Consistent marginals for the spin-½ Heisenberg comb with a field along x

Each cell n ∈ ℤ has spins aₙ and bₙ of length ½ (ħ = 1), and

H = Σₙ [−aₙ·aₙ₊₁ + 1.5 aₙ·bₙ − aˣₙ − bˣₙ].

Bound the ground-state energy per cell, e, by requiring a cluster's density matrix to look translation invariant.

Gaps and percentages come from the printed, rounded numbers, unless stated otherwise.

On the consecutive sites a₁, b₁, a₂, b₂, a₃ (written a₁…a₃), sharing each term equally among its copies gives

K = −(1/2) (a₁·a₂ + a₂·a₃ + bˣ₁ + bˣ₂) + (3/4) (a₁·b₁ + a₂·b₂) − (1/3) (aˣ₁ + aˣ₂ + aˣ₃),

whose translates add up to H. The lowest of the 32 levels of K is −1.3645. So e ≥ −1.3645 (bounds are verified and rounded outwards). Averaged over translations, the true state has the same reduced density matrix (marginal) on a₁b₁a₂ and a₂b₂a₃, and minimizing ⟨K⟩ under that condition raises the bound to −1.1841. To see what matters, each row below requires one more operator to have the same mean on all its copies in the cluster. Each was picked for its gain and simplicity, from up to 13 tried at that step.

operator | copies' means in the previous optimal density matrix | e ≥ | part of the full gain so far | lost if only this row is dropped (from unrounded values)
aˣₙ | −0.10, −0.003, 0.45 | −1.2158 | 82% | 0.8%
aₙ·aₙ₊₁ | 0.12, 0.20 | −1.2021 | 90% | 2%
aˣₙbˣₙaˣₙ₊₁ | −0.007, −0.018 | −1.1983 | 92% | 3%
aₙ·bₙ | −0.701, −0.672 | −1.19711 | 93% | 3%
bˣₙ | 0.023, 0.002 | −1.1951 | 94% | 2%
bˣₙaˣₙ₊₁ | −0.047, −0.037 | −1.1947 | 94% | 1%
aˣₙaˣₙ₊₁ | 0.027, 0.033 | −1.1928 | 95% | 1%

The multipliers of these conditions add terms that cancel between translates. Rounded, they give the certificate

K′ = −0.7 a₁·a₂ − 0.3 a₂·a₃ + 0.3 a₁·b₁ + 1.2 a₂·b₂ − 0.2 aˣ₁ − 0.4 aˣ₂ − 0.4 aˣ₃ − 0.2 bˣ₁ − 0.8 bˣ₂ + 1.7 aˣ₁bˣ₁aˣ₂ − 1.7 aˣ₂bˣ₂aˣ₃ − 0.6 bˣ₁aˣ₂ + 0.6 bˣ₂aˣ₃ − 0.5 aˣ₁aˣ₂ + 0.5 aˣ₂aˣ₃.

The lowest of the 32 levels of K′ is −1.19972. So e ≥ −1.1998. The last row's −1.1928 uses the multipliers before rounding, and the full −1.1841 uses all the conditions, in separate certificates.

Matrix-product states of bond dimension χ give e ≤ −1.151 (χ = 2), −1.1769 (χ = 4) and −1.1774 (χ = 8 to 32). The best product state found has −0.9583, so the correlation energy is about 0.2191. The table's three lower bounds impose no condition, equal means for the terms of H, and equal marginals. The gap from the third to −1.1774 is given relative to the correlation energy.

best cluster tried of each length | states | no condition | terms of H | marginals | gap | time
a₁b₁a₂ | 8 | −1.459 | −1.244 | −1.244 | 30% | 0.3 s
a₁…b₂ | 16 | −1.215 | −1.215 | −1.215 | 17% | 0.01 s
a₁…a₃ | 32 | −1.3645 | −1.201 | −1.1841 | 3.1% | 0.02 s
a₁…b₃ | 64 | −1.198 | −1.191 | −1.1841 | 3.1% | 0.03 s
a₁…a₄ | 128 | −1.318 | −1.189 | −1.1787 | 0.59% | 0.2 s
a₁…b₄ | 256 | −1.192 | −1.1848 | −1.1787 | 0.59% | 3 s

Hence −1.1787 ≤ e ≤ −1.1774. The lower bound comes from the marginals on a₁…a₄, by a separate certificate that is not printed. On a₁…b₄, operators outside H close 82% of the gap left at −1.1848.

uncertified mean (a selection) | optimum on 5 spins | on 8 | trial state
aₙ·aₙ₊₁ | 0.112 | 0.100 | 0.096
aₙ·bₙ | −0.714 | −0.719 | −0.721
aˣₙ | 0.001 | 0.000 | 0.000
bˣₙ | 0.0001 | 0.000 | 0.000
bˣₙaˣₙ₊₁ | −0.043 | −0.038 | −0.037
aˣₙaˣₙ₊₁ | 0.037 | 0.033 | 0.032

The optimum has entropy 1.01 bits on a₁…a₃ but 1.14 on a₁b₁a₂, a drop that no translation-invariant state can have. On a₁…b₄ the drop is 0.25 bits.

With coefficient g on O = aˣₙ + bˣₙ, equal marginals within a₁…a₄ and freshly optimized trial states with χ ≤ 16 give:

g | e ≥ | e ≤ | product state | gap | ⟨O⟩ at the optimum | in the trial state
−0.25 | −1.1787 | −1.1774 | −0.6458 | 0.24% | 0.000 | 0.000
−0.5 | −1.1787 | −1.1774 | −0.7083 | 0.28% | 0.000 | 0.000
−1 | −1.1787 | −1.1774 | −0.9583 | 0.59% | 0.000 | 0.000
−1.5 | −1.375001 | −1.374999 | −1.375000 | too little correlation energy | 0.892 | 1.000
−2 | −1.875001 | −1.874999 | −1.875000 | too little correlation energy | 1.000 | 1.000